Handy–Bessis bounds for the potential −2/r + 0.5r + 0.1r² (three dimensions, ℓ = 0)

A particle in three dimensions has H = p² + V(r), with V = −2/r + 0.5r + 0.1r² and ħ = 2m = 1. Its angular momentum is ℓ = 0. Bound the lowest level of this sector, E₀.

Bounds, including derived ones, are rounded outwards (lower ones down, upper ones up). Widths come from the printed numbers.

The reduced radial function u obeys −u″ + Uu = Eu, with U = V, and vanishes at the origin like r. The lowest state has no node, so μₜ = ∫rᵗ Gu dr, with G = r, are the moments of a positive measure. For a test function Gh, (H − E)Gh = GR with
  R = −h″ − 2r⁻¹h′ + (0.1r² + 0.5r − 2r⁻¹ − E)h.
At E = E₀, ∫GRu dr = 0. Taking h = rᵗ gives
  0.1μₜ₊₂ + 0.5μₜ₊₁ − Eμₜ − 2μₜ₋₁ − t(t + 1)μₜ₋₂ = 0
With μ₀ = 1, in terms of E, μ₁ and μ₋₁,
  μ₂ = 10E − 5μ₁ + 20μ₋₁
  μ₃ = 20 − 50E + 25μ₁ + 10Eμ₁ − 80μ₋₁
  μ₄ = −40 + 250E + 100E² − 105μ₁ − 100Eμ₁ + 400μ₋₁ + 200Eμ₋₁
  μ₅ = 200 − 850E − 1000E² + 545μ₁ + 750Eμ₁ + 100E²μ₁ − 1600μ₋₁ − 1800Eμ₋₁

Their Hankel matrix must be positive, also when weighted by r⁻¹. For instance,
  μ₂ − μ₁² = 10E − 5μ₁ + 20μ₋₁ − μ₁² ≥ 0
  μ₁μ₃ − μ₂² = −100E² + 20μ₁ + 50Eμ₁ − 400Eμ₋₁ + 10Eμ₁² + 120μ₁μ₋₁ − 400μ₋₁² ≥ 0
Where that fails, some h has R > 0, which the integral above forbids at E₀. At E = −0.25,
  h = r⁴ − 13r³ + 67.5r² − 164.6r + 160.6
  h′ = 4r³ − 39r² + 135r − 164.6
  h″ = 12r² − 78r + 135
  R = 0.1r⁶ − 0.8r⁵ + 0.5r⁴ + 12.04r³ − 43.365r² + 60.15r − 35.65 + 8r⁻¹
R is positive for r > 0, with minimum 0.29 at r ≈ 1.90. As h > 0 too, the local energy E + R/h exceeds E, and E₀ > −0.25 (Barta).
At E = 0.3,
  h = r⁴ + 500r³ − 4600r² + 15000r − 16300
  h′ = 4r³ + 1500r² − 9200r + 15000
  h″ = 12r² + 3000r − 9200
  R = 0.1r⁶ + 50.5r⁵ − 210.3r⁴ − 952r³ + 6230r² − 9450r + 2490 + 2600r⁻¹
R is positive for r > 0, with minimum 170 at r ≈ 1.47. Here h changes sign at r ≈ 2.31. Kept only where h < 0, so that hR < 0, the test function is a trial state of energy below E, so E₀ < 0.3.
The table has the best bounds found as more moments are used, each with an exactly checked h. Diagonalization guides the search for E. The interval's width is relative to the first excitation energy in this sector, E₁ − E₀ ≈ 2.47.

moments up to | matrix size | E₀ | width | seconds
r² | 2 | none | — | 0.01
r⁴ | 3 | ≥ −3.1 | — | 0.03
r⁶ | 4 | [−0.232, 0.13] | 0.15 | 0.03
r⁸ | 5 | [−0.223, −0.171] | 0.021 | 0.04
r¹⁰ | 6 | [−0.1958, −0.1922] | 0.0015 | 0.05
r¹² | 7 | [−0.19312, −0.1923] | 3.3×10⁻⁴ | 0.06
r¹⁴ | 8 | [−0.192964, −0.192915] | 2.0×10⁻⁵ | 0.07
r¹⁶ | 9 | [−0.192947, −0.1929390] | 3.2×10⁻⁶ | 0.09
r²⁰ | 11 | [−0.19293986, −0.19293979] | 2.8×10⁻⁸ | 0.1

With moments up to r⁸: without the matrix weighted by r⁻¹, only E₀ ≥ −0.42 is found. Any positive factor may multiply both the measure and the test function, which changes the recursion. With moments up to r⁸, and factors scaled to the diagonalized state's size:

factor | E₀ | width
exp(−0.6r) | [−0.1963, −0.186] | 0.0042
exp(−1.4r) | [−0.1957, −0.19271] | 0.0012
exp(−4r) | [−1.0, −0.05] | 0.38
exp(−0.2r²) | ≤ 0.18 | —
exp(−0.5r²) | ≤ −0.1899 | —
exp(−1.3r²) | ≤ −0.005 | —

With the factor exp(−1.4r),
  R = −h″ + (2.8 − 2r⁻¹)h′ + (0.1r² + 0.5r − 1.96 + 0.8r⁻¹ − E)h
  0.1μₜ₊₂ + 0.5μₜ₊₁ − [1.96 + E]μₜ + 0.4(7t + 2)μₜ₋₁ − t(t + 1)μₜ₋₂ = 0
At E = −0.198,
  h = r⁴ − 5.8r³ − 2r² + 29.7r + 77.7
  h′ = 4r³ − 17.4r² − 4r + 29.7
  h″ = 12r² − 34.8r − 4
  R = 0.1r⁶ − 0.08r⁵ − 4.862r⁴ + 24.1896r³ − 47.216r² + 43.3186r − 17.9874 + 2.76r⁻¹
R is positive for r > 0, with minimum 0.082 at r ≈ 0.445. Also h > 0, so E₀ > −0.198.
At E = −0.15,
  h = r⁴ + 2000r³ + 3000r² − 18000r − 44500
  h′ = 4r³ + 6000r² + 6000r − 18000
  h″ = 12r² + 12000r + 6000
  R = 0.1r⁶ + 200.5r⁵ + 1298.19r⁴ − 3908r³ − 500r² + 5530r − 2255 + 400r⁻¹
R is positive for r > 0, with minimum 88 at r ≈ 1.49. Here h changes sign at r ≈ 3.29, so E₀ < −0.15.

moments up to | E₀ with this factor | width | seconds
r² | ≥ −0.57 | — | 0.02
r⁴ | [−0.44, −0.12] | 0.13 | 0.03
r⁶ | [−0.1967, −0.161] | 0.014 | 0.04
r⁸ | [−0.1957, −0.19271] | 0.0012 | 0.05
r¹⁰ | [−0.192964, −0.19271] | 1.0×10⁻⁴ | 0.05
r¹² | [−0.192956, −0.1929361] | 8.1×10⁻⁶ | 0.06
r¹⁴ | [−0.19294027, −0.1929388] | 6.0×10⁻⁷ | 0.08
r¹⁶ | [−0.19293990, −0.19293980] | 4.0×10⁻⁸ | 0.1

Together, these bounds put E₀ in [−0.19293986, −0.19293980].

Perturbation theory about the Coulomb potential −2.8/r, whose lowest state is r exp(−1.4r), multiplies that state by 1 + h₁ + h₂ + …, with
  h₁ = (2352r − 675r² − 70r³)/5880
  h₂ = (105164523r² − 66032925r³ + 5989515r⁴ + 2469600r⁵ + 120050r⁶)/1694145600
Its partial sums, of the terms as rounded, compare with the best bounds on E₀ as follows.

order | energy term | sum | (sum − nearer bound)/(E₁ − E₀)
0 and 1 | −741/4900 ≈ −0.1512 | −0.1512 | 0.017
2 | ≈ −0.0525 | −0.2037 | −0.0044
3 | ≈ 0.0208 | −0.1829 | 0.0041
4 | ≈ −0.0292 | −0.2121 | −0.0078
5 | ≈ 0.0677 | −0.1444 | 0.020
6 | ≈ −0.2014 | −0.3458 | −0.062

Let E* be the lowest level for ℓ = 1. With test functions r² exp(−1.4r) h,
  R = −h″ + (2.8 − 4r⁻¹)h′ + (0.1r² + 0.5r − 1.96 + 3.6r⁻¹ − E)h
  0.1μₜ₊₂ + 0.5μₜ₊₁ − [1.96 + E]μₜ + 0.4(7t + 9)μₜ₋₁ − t(t + 3)μₜ₋₂ = 0
  μ₂ = 19.6 + 10E − 5μ₁ − 36μ₋₁
  μ₃ = −162 − 50E + 44.6μ₁ + 10Eμ₁ + 220μ₋₁
  μ₄ = 1294.16 + 642E + 100E² − 413μ₁ − 100Eμ₁ − 1805.6μ₋₁ − 360Eμ₋₁
At E = 1.67,
  h = r⁴ − 10r³ + 22r² + 17r + 38
  h′ = 4r³ − 30r² + 44r + 17
  h″ = 12r² − 60r + 44
  R = 0.1r⁶ − 0.5r⁵ − 6.43r⁴ + 63.8r³ − 215.56r² + 339.69r − 249.14 + 68.8r⁻¹
R is positive for r > 0, with minimum 0.30 at r ≈ 2.06. Also h > 0, so E* > 1.67.
At E = 1.8,
  h = r⁴ + 200r³ − 400r² − 1400r − 1400
  h′ = 4r³ + 600r² − 800r − 1400
  h″ = 12r² + 1200r − 800
  R = 0.1r⁶ + 20.5r⁵ + 56.24r⁴ − 1077.2r³ + 3036r² − 2716r + 304 + 560r⁻¹
R is positive for r > 0, with minimum 77 at r ≈ 2.70. Here h changes sign at r ≈ 4.06, so E* < 1.8.
Moments up to r¹⁶ put E* in [1.6958389, 1.6958407], and E* − E₀ in [1.88877870, 1.88878056].